Handy–Bessis bounds for the well 2x⁴ − 10x

A particle on the whole line has H = ½p² + V, with V = 2x⁴ − 10x and ħ = m = 1. Bound the lowest level, E₀.

Bounds, including derived ones, are rounded outwards (lower ones down, upper ones up). Widths come from the printed numbers.

The lowest state has no node, so μₜ = ∫xᵗψ dx are the moments of a positive measure. For a test function h, (H − E)h = R with
  R = −0.5h″ + (2x⁴ − 10x − E)h.
At E = E₀, ∫Rψ dx = 0. Taking h = xᵗ gives
  2μₜ₊₄ − 10μₜ₊₁ − Eμₜ − 0.5t(t − 1)μₜ₋₂ = 0
With μ₀ = 1, in terms of E, μ₁, μ₂ and μ₃,
  μ₄ = 0.5E + 5μ₁
  μ₅ = 0.5Eμ₁ + 5μ₂
  μ₆ = 0.5 + 0.5Eμ₂ + 5μ₃
  μ₇ = 2.5E + 26.5μ₁ + 0.5Eμ₃

Their Hankel matrix must be positive. For instance,
  μ₂μ₄ − μ₃² = 0.5Eμ₂ + 5μ₁μ₂ − μ₃² ≥ 0
  μ₄μ₆ − μ₅² = 0.25E + 2.5μ₁ + 0.25E²μ₂ + 2.5Eμ₃ − 0.25E²μ₁² − 2.5Eμ₁μ₂ + 25μ₁μ₃ − 25μ₂² ≥ 0
Where that fails, some h has R > 0, which the integral above forbids at E₀. At E = −7,
  h = x⁴ − 4x³ + 4x² + 0.7
  h″ = 12x² − 24x + 8
  R = 2x⁸ − 8x⁷ + 8x⁶ − 10x⁵ + 48.4x⁴ − 68x³ + 22x² + 5x + 0.9
R is positive, with minimum 0.14 at x ≈ 1.09. As h > 0 too, the local energy E + R/h exceeds E, and E₀ > −7 (Barta).
At E = −3,
  h = x⁶ − 6x⁵ + 10x⁴ − 0.5x³ − 5x² − 4x + 1.2
  h″ = 30x⁴ − 120x³ + 120x² − 3x − 10
  R = 2x¹⁰ − 12x⁹ + 20x⁸ − 11x⁷ + 53x⁶ − 126x⁵ + 22.4x⁴ + 108.5x³ − 35x² − 22.5x + 8.6
R is positive, with minimum 0.29 at x ≈ 0.451. Here h changes sign at x ≈ 0.236 and 1.71. Kept only where h < 0, so that hR < 0, the test function is a trial state of energy below E, so E₀ < −3.
The table has the best bounds found as more moments are used, each with an exactly checked h. Diagonalization guides the search for E. The interval's width is relative to the first excitation energy, E₁ − E₀ ≈ 4.77.

moments up to | matrix size | E₀ | width | seconds
x⁴ | 3 | ≥ −8.1 | — | 0.02
x⁶ | 4 | ≥ −8.1 | — | 0.02
x⁸ | 5 | ≥ −6.6 | — | 0.03
x¹⁰ | 6 | [−6.4, −3.8] | 0.55 | 0.03
x¹² | 7 | [−5.96, −4.8] | 0.24 | 0.04
x¹⁴ | 8 | [−5.67, −5.18] | 0.10 | 0.04
x¹⁶ | 9 | [−5.65, −5.46] | 0.040 | 0.05
x²⁰ | 11 | [−5.537, −5.504] | 0.0069 | 0.08
x²⁴ | 13 | [−5.5190, −5.5138] | 0.0011 | 0.1
x²⁸ | 15 | [−5.51751, −5.5167] | 1.7×10⁻⁴ | 0.2
x³² | 17 | [−5.51734, −5.517226] | 2.4×10⁻⁵ | 0.2
x⁴⁰ | 21 | [−5.5172742, −5.5172720] | 4.6×10⁻⁷ | 0.4

Any positive factor may multiply both the measure and the test function, which changes the recursion. With moments up to x¹⁶, and factors scaled to the diagonalized state's size:

factor | E₀ | width
exp(−0.1x²) | [−5.63, −5.471] | 0.033
exp(−0.2x²) | [−5.60, −5.473] | 0.027
exp(−0.6x²) | [−5.531, −5.477] | 0.011

With the factor exp(−0.6x²),
  R = −0.5h″ + 1.2xh′ + (2x⁴ − 0.72x² − 10x + 0.6 − E)h
  2μₜ₊₄ − 0.72μₜ₊₂ − 10μₜ₊₁ + [0.6(2t + 1) − E]μₜ − 0.5t(t − 1)μₜ₋₂ = 0
At E = −5.9,
  h = x⁶ − 4x⁵ + 4x⁴ − 0.8x³ + 1.8x² + 0.06x + 0.38
  h′ = 6x⁵ − 20x⁴ + 16x³ − 2.4x² + 3.6x + 0.06
  h″ = 30x⁴ − 80x³ + 48x² − 4.8x + 3.6
  R = 2x¹⁰ − 8x⁹ + 7.28x⁸ − 8.72x⁷ + 54.42x⁶ − 89.304x⁵ + 37.664x⁴ + 13.8768x³ − 8.8536x² − 0.938x + 0.67
R is positive, with minimum 0.028 at x ≈ 0.400. Also h > 0, so E₀ > −5.9.
At E = −5.2,
  h = x⁸ − 6x⁷ + 10x⁶ − x⁵ − 3x⁴ − 5x³ − 3x + 0.08
  h′ = 8x⁷ − 42x⁶ + 60x⁵ − 5x⁴ − 12x³ − 15x² − 3
  h″ = 56x⁶ − 252x⁵ + 300x⁴ − 20x³ − 36x² − 30x
  R = 2x¹² − 12x¹¹ + 19.28x¹⁰ − 7.68x⁹ + 62.2x⁸ − 194.48x⁷ + 114.16x⁶ + 141.8x⁵ − 131.64x⁴ − 34.84x³ + 47.9424x² − 6.8x + 0.464
R is positive, with minimum 0.078 at x ≈ 0.856. Here h changes sign at x ≈ 0.0266 and 1.89, so E₀ < −5.2.

moments up to | E₀ with this factor | width | seconds
x⁴ | ≥ −8.4 | — | 0.02
x⁶ | [−7.0, 4.0] | 2.3 | 0.03
x⁸ | [−6.8, −4.3] | 0.52 | 0.03
x¹⁰ | [−5.80, −4.3] | 0.31 | 0.03
x¹² | [−5.73, −5.31] | 0.088 | 0.05
x¹⁴ | [−5.61, −5.45] | 0.034 | 0.05
x¹⁶ | [−5.531, −5.477] | 0.011 | 0.06
x²⁰ | [−5.5202, −5.5139] | 0.0013 | 0.08
x²⁴ | [−5.5179, −5.51711] | 1.7×10⁻⁴ | 0.1
x²⁸ | [−5.517311, −5.517235] | 1.6×10⁻⁵ | 0.2
x³² | [−5.5172749, −5.517267] | 1.7×10⁻⁶ | 0.2
x⁴⁰ | [−5.51727310, −5.51727300] | 2.1×10⁻⁸ | 0.4

Let E* be the lowest level for V = 2x⁴ − 5x. With test functions exp(−0.6x²) h,
  R = −0.5h″ + 1.2xh′ + (2x⁴ − 0.72x² − 5x + 0.6 − E)h
  2μₜ₊₄ − 0.72μₜ₊₂ − 5μₜ₊₁ + [0.6(2t + 1) − E]μₜ − 0.5t(t − 1)μₜ₋₂ = 0
  μ₄ = −0.3 + 0.5E + 2.5μ₁ + 0.36μ₂
  μ₅ = −0.9μ₁ + 0.5Eμ₁ + 2.5μ₂ + 0.36μ₃
  μ₆ = (490 + 225E + 1125μ₁ − 1713μ₂ + 625Eμ₂ + 3125μ₃)/1250
At E = −1.5,
  h = x⁶ − 2x⁵ − x⁴ + 3.4x² + 2.5x + 1.7
  h′ = 6x⁵ − 10x⁴ − 4x³ + 6.8x + 2.5
  h″ = 30x⁴ − 40x³ − 12x² + 6.8
  R = 2x¹⁰ − 4x⁹ − 2.72x⁸ − 3.56x⁷ + 26.82x⁶ − 6.2x⁵ − 20.948x⁴ + 1.2x³ + 7.576x² − 0.25x + 0.17
R is positive, with minimum 0.040 at x ≈ 0.949. Also h > 0, so E* > −1.5.
At E = −0.2,
  h = x⁴ + x³ − 1.5x² − 3x − 1
  h′ = 4x³ + 3x² − 3x − 3
  h″ = 12x² + 6x − 3
  R = 2x⁸ + 2x⁷ − 3.72x⁶ − 11.72x⁵ − 0.32x⁴ + 14.06x³ + 4.92x² − 4x + 0.7
R is positive, with minimum 0.20 at x ≈ 0.218. Here h changes sign at x ≈ −0.453 and 1.53, so E* < −0.2.
Moments up to x⁴⁰ put E* in [−1.22791639, −1.22791635], and E* − E₀ in [4.28935661, 4.28935675].